Relaxation rate of a birth–death process with stimulated and spontaneous emission

A count n = 0, 1, 2, … rises by one at rate b(n) = (n + 1) (stimulated and spontaneous emission) and falls by one at rate d(n) = 0.5n + 0.1n(n − 1) (decay + pairwise competition). Bound the generator's gap Δ, with no cut-off on n.

Bounds are rounded outwards (lower ones down, upper ones up), and the constant B in Hardy's inequality is rounded up. Percentages come from the printed bounds.

For any observable f, the differences f(n+1) − f(n) decay under a tridiagonal matrix whose row n is −d(n), a(n) = b(n) + d(n+1), −b(n+1). Constants drop out, so its lowest level is Δ. A positive trial vector with successive ratios v(n) gives Chen's Barta-type bound Δ ≥ inf κ(n), κ = a(n) − d(n)/v(n−1) − b(n+1)v(n).
With v = 1, κ = 0.2n − 0.5, and runs −0.5, −0.3, −0.1, 0.1, 0.3, 0.5, …. Its least value is at n = 0, and gives no bound.

From π(n+1)/π(n) = b(n)/d(n+1), the equilibrium π runs 0.019, 0.038, 0.064, 0.091, 0.11, 0.13, 0.13, 0.11, 0.096, 0.074, 0.053, 0.035, 0.022, 0.013, 0.0072, 0.0038, …, with median 6. Hardy's inequality gives Δ ≥ 1/(4B), where B is the largest product of a tail's probability and the resistance Σ1/(πb) between it and the median. From the unrounded π, the largest on each side are 0.0191 × 76.5 for n ≤ 0 and 0.211 × 3.38 for n ≥ 9. So Δ ≥ 1/(4 × 1.47) ≥ 0.170.

To force κ ≥ x, take p(n) = b(n+1)v(n) from the pivots p(n) = a(n) − x − b(n)d(n)/p(n−1):
n | b | d | a | p at x = 0.48, rounded down | at 0.49, up
0 | 1 | 0 | 1.5 | 1.02 | 1.01
1 | 2 | 0.5 | 3.2 | 1.73 | 1.72
2 | 3 | 1.2 | 5.1 | 2.53 | 2.52
3 | 4 | 2.1 | 7.2 | 3.39 | 3.38
4 | 5 | 3.2 | 9.5 | 4.3 | 4.28
5 | 6 | 4.5 | 12 | 5.24 | 5.21
6 | 7 | 6 | 14.7 | 6.2 | 6.15
7 | 8 | 7.7 | 17.6 | 7.18 | 7.1
8 | 9 | 9.6 | 20.7 | 8.18 | 8.05
9 | 10 | 11.7 | 24 | 9.21 | 8.98
10 | 11 | 14 | 27.5 | 10.2 | 9.87
11 | 12 | 16.5 | 31.2 | 11.3 | 10.7
12 | 13 | 19.2 | 35.1 | 12.5 | 11.3
13 | 14 | 22.1 | 39.2 | 13.9 | 11.4
14 | 15 | 25.2 | 43.5 | 15.8 | 9.86
15 | 16 | 28.5 | 48 | 18.6 | 1.27
16 | 17 | 32 | 52.7 | – | −376
As p(15) ≥ b(16), continue with v = 1. Then κ(16 + j) − 0.48 ≥ 0.2j + 2.22 ≥ 0, so Δ ≥ 0.48. The pivot −376 shows that a finite block has a level at or below 0.49, so Δ ≤ 0.49.

The same two tests, with x optimized:
pivots kept | tail v | Δ ≥ | Δ ≤ | width over the best upper bound | seconds
3 | 1 | none | 0.840 | – | 0.02
6 | 1 | 0.216 | 0.611 | 81% | 0.02
9 | 1 | 0.432 | 0.530 | 20% | 0.03
13 | 1 | 0.4837 | 0.4929 | 1.9% | 0.03
16 | 1 | 0.48644 | 0.48753 | 0.22% | 0.03
19 | 1 | 0.486672 | 0.486761 | 0.018% | 0.02
22 | 1 | 0.486686 | 0.486692 | 0.0012% | 0.03

So 0.486686 ≤ Δ ≤ 0.486692, a width of 0.0012% of the upper bound. Hardy reaches 35% of that bound. The test function n has ⟨b⟩/Var n ≈ 7.08/9.54, about 1.52 times that bound (uncertified).